Order of two Bloch levels at Γ in a tetragonal lattice with space group P4₁

A particle in the infinite continuum has H = −∇² + V, with

V = −0.8 C₁ + 0.6 C₂
C₁ = sin x sin z − sin y cos z
C₂ = sin(x + y) sin z + sin(x − y) cos z

The coordinates are the phases bᵢ·r of the cell's reciprocal basis, so ∇² = ∂x² + ∂y² + 0.75∂z², with energies in units of ħ²b₁²/2m. Reciprocal vectors G = (h, j, l) have integer entries, and |G|² = h² + j² + 0.75l².

At Bloch vector k = (0, 0, 0), sector A is even under (x, y, z) → (−y, x, z + π/2). Sector B is odd under (−y, x, z + π/2). Bound their lowest levels, E_A and E_B, and Δ = E_B − E_A.

Bounds are rounded outwards (lower ones down, upper ones up). Percentages, and bounds on Δ for this V, come from the printed numbers.

Term by term V ≥ −(0.8×2 + 0.6×2) = −2.8, and subdividing the cell proves V ≥ v = −1.62.

Sector A has symmetrized waves of kinetic energy 0, 1, 1.75, …, of which twelve are needed.

function | kinetic energy t | mean square
f₁ = 1 | 0 | 1
f₂ = cos x + cos y | 1 | 1
f₃ = sin x sin z − sin y cos z | 1.75 | 1/2
f₄ = sin(x + y) sin z + sin(x − y) cos z | 2.75 | 1/2
f₅ = cos 2x + cos 2y | 4 | 1
f₆ = cos x cos 2z − cos y cos 2z | 4 | 1/2
f₇ = cos x sin 2z − cos y sin 2z | 4 | 1/2
f₈ = cos(2x + y) + cos(x − 2y) | 5 | 1
f₉ = sin x sin y sin 2z | 5 | 1/8
f₁₀ = cos 2x cos 2z − cos 2y cos 2z | 7 | 1/2
f₁₁ = cos(2x + y) cos 2z − cos(x − 2y) cos 2z | 8 | 1/2
f₁₂ = cos(2x − y) sin 2z − cos(x + 2y) sin 2z | 8 | 1/2

C₁f₁ = f₃
C₂f₁ = f₄
Vf₁ = −0.8 f₃ + 0.6 f₄
C₁f₃ = (1/2) f₁ − (1/4) f₅ − f₉ + (1/4) f₁₀
C₂f₃ = (1/4) f₂ + (1/4) f₆ − (1/4) f₇ − (1/4) f₈ + (1/4) f₁₁ − (1/4) f₁₂
Vf₃ = −0.4 f₁ + 0.15 f₂ + 0.2 f₅ + 0.15 f₆ − 0.15 f₇ − 0.15 f₈ + 0.8 f₉ − 0.2 f₁₀ + 0.15 f₁₁ − 0.15 f₁₂

So f₁ has energy θ = 0, and squared couplings (after normalization) w₃ = 0.8²/2 = 0.32 and w₄ = 0.6²/2 = 0.18. Orthogonal to f₁ and f₃, H ≥ t + v ≥ 1 − 1.62 = −0.62. So E = −0.647 is a lower bound if the Schur complement of H − E on f₁ and f₃ is nonnegative. Each other function lowers that by at most the product of its couplings over t + v − E, which leaves [[a, b], [b, c]], with
a = 0.647 − 0.18/1.777 ≥ 0.5457
c = 1.1985 − 0.0225/0.027 − 0.0625/3.027 − 0.1025/4.027 − 0.02/6.027 − 0.0225/7.027 ≥ 0.3125
b = −0.4
As a > 0 and ac ≥ b², E_A ≥ −0.647. From above, f₁ + u f₃ has energy (−0.8 u + 0.875 u²)/(1 + 0.5 u²), and u = 0.42 gives E_A ≤ −0.166.

Sector B starts at t = 1, 1.75, 1.75, …, of which 16 are needed.

function | t | mean square
g₁ = cos x − cos y | 1 | 1
g₂ = sin x sin z + sin y cos z | 1.75 | 1/2
g₃ = sin x cos z − sin y sin z | 1.75 | 1/2
g₄ = sin(x + y) sin z − sin(x − y) cos z | 2.75 | 1/2
g₅ = sin(x + y) cos z + sin(x − y) sin z | 2.75 | 1/2
g₆ = cos 2z | 3 | 1/2
g₇ = cos 2x − cos 2y | 4 | 1
g₈ = cos x cos 2z + cos y cos 2z | 4 | 1/2
g₉ = cos x sin 2z + cos y sin 2z | 4 | 1/2
g₁₀ = sin 2x sin z + sin 2y cos z | 4.75 | 1/2
g₁₁ = cos(2x + y) − cos(x − 2y) | 5 | 1
g₁₂ = sin(2x + y) sin z − sin(x − 2y) cos z | 5.75 | 1/2
g₁₃ = sin(2x − y) cos z − sin(x + 2y) sin z | 5.75 | 1/2
g₁₄ = cos 2x cos 2z + cos 2y cos 2z | 7 | 1/2
g₁₅ = cos(2x + y) cos 2z + cos(x − 2y) cos 2z | 8 | 1/2
g₁₆ = cos(2x − y) sin 2z + cos(x + 2y) sin 2z | 8 | 1/2

C₁g₁ = −(1/2) g₄ − (1/2) g₅ + (1/2) g₁₀
C₂g₁ = −(1/2) g₂ − (1/2) g₃ + (1/2) g₁₂ + (1/2) g₁₃
Vg₁ = −0.3 g₂ − 0.3 g₃ + 0.4 g₄ + 0.4 g₅ − 0.4 g₁₀ + 0.3 g₁₂ + 0.3 g₁₃
C₁g₂ = −(1/2) g₆ − (1/4) g₇ + (1/4) g₁₄
C₂g₂ = −(1/4) g₁ − (1/4) g₈ + (1/4) g₉ − (1/4) g₁₁ + (1/4) g₁₅ − (1/4) g₁₆
Vg₂ = −0.15 g₁ + 0.4 g₆ + 0.2 g₇ − 0.15 g₈ + 0.15 g₉ − 0.15 g₁₁ − 0.2 g₁₄ + 0.15 g₁₅ − 0.15 g₁₆

Here θ = 1, and w₂ = 0.3²/2 = 0.045, w₃ = 0.3²/2 = 0.045, w₄ = 0.4²/2 = 0.08, w₅ = 0.4²/2 = 0.08, w₁₀ = 0.4²/2 = 0.08, w₁₂ = 0.3²/2 = 0.045 and w₁₃ = 0.3²/2 = 0.045. Keeping g₁ and g₂, with E = 0.066 below 1.75 − 1.62:
a = 0.934 − 0.045/0.064 − 0.16/1.064 − 0.08/3.064 − 0.09/4.064 ≥ 0.0322
c = 0.842 − 0.08/1.314 − 0.0625/2.314 − 0.0225/3.314 − 0.02/5.314 − 0.0225/6.314 ≥ 0.7399
b = −0.15
As a > 0 and ac ≥ b², E_B ≥ 0.066. From above, g₁ + u g₂ has energy (1 − 0.3 u + 0.875 u²)/(1 + 0.5 u²), and u = 0.37 gives E_B ≤ 0.945.

So far 0.232 ≤ Δ ≤ 1.592, which already puts A lower. Now let P project on a sector's n functions of least kinetic energy, listed above or not. Ritz's upper bound ignores the rest. Schur's lower bound keeps the couplings to them, but lowers V to −1.62 among them. Aronszajn's lowers W = V + 1.62 ≥ 0 to WP(PWP)⁻¹PW, and also bounds the second level, which Temple's inequality needs.

sector | n | Ritz (upper) | Schur | Aronszajn | Temple | (upper − best lower)/splitting | time
A | 1 | 0.00 | −0.63 | −0.63 | no bound | 64% | 4 ms
A | 4 | −0.17 | −0.31 | −0.30 | −0.56 | 13% | 4 ms
A | 10 | −0.2347 | −0.2445 | −0.2438 | −0.2754 | 0.93% | 5 ms
A | 22 | −0.2402 | −0.2423 | −0.2422 | −0.2528 | 0.20% | 6 ms
A | 50 | −0.241860 | −0.241873 | −0.241873 | −0.242014 | 0.0013% | 10 ms
B | 1 | 1.00 | 0.01 | 0.08 | no bound | 94% | 4 ms
B | 3 | 0.90 | 0.14 | 0.33 | no bound | 58% | 4 ms
B | 8 | 0.786 | 0.708 | 0.716 | 0.311 | 7.2% | 5 ms
B | 21 | 0.7409 | 0.7359 | 0.7361 | 0.6834 | 0.49% | 6 ms
B | 47 | 0.73699 | 0.73685 | 0.73685 | 0.73413 | 0.014% | 10 ms
B | 105 | 0.73687135 | 0.73687102 | 0.73687103 | 0.73685911 | 3.3×10⁻⁵% | 25 ms

Hence 0.97873103 ≤ Δ ≤ 0.97874435, and A is lower. Among all the levels at this k (uncertified), E_A is band 1 and E_B is band 4.

First-order perturbation theory gives Δ = 1. Second order gives 0 − 0.32/1.75 − 0.18/2.75 ≈ −0.2483 for A, which is provably too low, by about 0.66% of |Δ|. For B it gives 1 − 0.09/0.75 − 0.16/1.75 − 0.08/3.75 − 0.09/4.75 ≈ 0.7483, which is provably too high, by about 1.2% of |Δ|.

With λV in place of V, the two unrounded second-order sums predict Δ ≈ 1 − 0.003398 λ².

λ | predicted | certified Δ
−1 | 0.997 | [0.978, 0.979]
0.25 | 1.00 | [0.999, 1.000]
0.5 | 0.999 | [0.997, 0.998]
1 | 0.997 | [0.978, 0.979]
2 | 0.986 | [0.879, 0.880]
4 | 0.946 | [0.714, 0.715]